A sum of squares for a Heisenberg magnet on a strip of three triangles

Site i has spin sᵢ and spin vector Sᵢ (ħ = 1). Enclose the lowest eigenvalue E₀ of
  H = 4S₁·S₂ + S₁·S₃ + 3S₂·S₃ + 4S₂·S₄ + 3S₃·S₄ + S₃·S₅ + 4S₄·S₅, with all spins 1/2

Bounds are rounded outwards (lower ones down, upper ones up). Percentages come from the rounded numbers as printed.

The aim is to write the energy as a constant plus squares A†A, whose means cannot be negative. Write [i j] for 4Sᵢ·Sⱼ. For spins ½, [i j]² = 3 − 2[i j] and [i j][j k] + [j k][i j] = 2[i k]. H is unchanged by the site permutation (1 5)(2 4). Average the ground state over the group that this generates, and write ≃ between operators that then have equal means. Let K = 4H ≃ 8[1 2] + 2[1 3] + 6[2 3] + 4[2 4], and take
  A₁ = 3[1 3] + 6[1 4] + 3[1 5] − [3 4]
    A₁² = 165 − 30[1 3] + 34[3 4] + 18[3 5] − 78[1 4] + 36[4 5] − 18[1 5] − 6[1 5][3 4] ≃ 165 − 12[1 3] + 34[2 3] − 78[1 4] + 36[1 2] − 18[1 5] − 6[1 5][2 3]
  A₂ = 10 + [1 5] + 3[3 4] + 3[3 5] + 3[4 5]
    A₂² = 184 + 18[1 5] + 60[3 4] + 60[3 5] + 60[4 5] + 6[1 5][3 4] + 6[1 3] + 6[1 4] ≃ 184 + 18[1 5] + 60[2 3] + 66[1 3] + 60[1 2] + 6[1 5][2 3] + 6[1 4]
  A₃ = 7 + 2[1 2] + [2 3] + [2 4]
    A₃² = 67 + 20[1 2] + 12[2 3] + 12[2 4] + 4[1 3] + 4[1 4] + 2[3 4] ≃ 67 + 20[1 2] + 14[2 3] + 12[2 4] + 4[1 3] + 4[1 4]
Let W = A₁² + A₂² + 24A₃², and compare it with the energy term by term:
operator | coefficient in W | in 72K
[1 2] | 36 + 60 + 24·20 = 576 | 576
[1 3] | −12 + 66 + 24·4 = 150 | 144
[2 3] | 34 + 60 + 24·14 = 430 | 432
[2 4] | 24·12 = 288 | 288
[1 4] | −78 + 6 + 24·4 = 24 | 0
[1 5] | −18 + 18 = 0 | 0
[1 5][2 3] | −6 + 6 = 0 | 0
1 | 165 + 184 + 24·67 = 1957 | 0
So 72K ≃ W − 1957 − 6[1 3] + 2[2 3] − 24[1 4]. As ⟨W⟩ ≥ 0 and each bracket is −3 or 1, 4E₀ ≥ (−1957 − 6 − 6 − 24)/72 = −1993/72 ≥ −27.6806.

For an upper bound, take −a + 3b − c − d, where a = (1,2)(3,4), b = (1,2)(4,5), c = (1,5)(2,4), d = (2,3)(4,5) are products of singlets (↑↓ − ↓↑)/√2, with the free spin up. Between two of them, Sᵢ·Sⱼ is −3/4 or 3/4 times the overlap if their bonds link i to j in an odd or even number of steps, and otherwise 0. So
  ⟨a|H|a⟩ = (3/4)(−4 − 3) = −21/4
  ⟨a|b⟩ = −1/2, ⟨a|H|b⟩ = (−3/8)(−4 − 3 + 1 − 4) = 15/4
  ⟨a|c⟩ = 1/4, ⟨a|H|c⟩ = (3/16)(−4 − 1 + 3 − 4 − 3 + 1 − 4) = −9/4
  ⟨a|d⟩ = 1/4, ⟨a|H|d⟩ = (3/16)(−4 + 1 − 3 + 4 − 3 + 1 − 4) = −3/2
  ⟨b|H|b⟩ = (3/4)(−4 − 4) = −6
  ⟨b|c⟩ = −1/2, ⟨b|H|c⟩ = (−3/8)(−4 − 4 − 4) = 9/2
  ⟨b|d⟩ = −1/2, ⟨b|H|d⟩ = (−3/8)(−4 + 1 − 3 − 4) = 15/4
  ⟨c|H|c⟩ = (3/4)(−4) = −3
  ⟨c|d⟩ = 1/4, ⟨c|H|d⟩ = (3/16)(−4 + 1 − 3 − 4 + 3 − 1 − 4) = −9/4
  ⟨d|H|d⟩ = (3/4)(−3 − 4) = −21/4
and ⟨H⟩ = [−21/4 − 6·(15/4) + 2·(−9/4) + 2·(−3/2) + 9·(−6) − 6·(9/2) − 6·(15/4) − 3 + 2·(−9/4) − 21/4]/[1 − 6·(−1/2) + 2·(1/4) + 2·(1/4) + 9 − 6·(−1/2) − 6·(−1/2) + 1 + 2·(1/4) + 1] = −101/15 ≤ −6.7333.

Hence −6.9202 ≤ E₀ ≤ −6.7333, a gap of 2.8% of the trial energy's depth below the spectrum's mean (at 0). Numerically (uncertified) E₀ ≈ −6.7417, so the lower bound has 96% of the slack.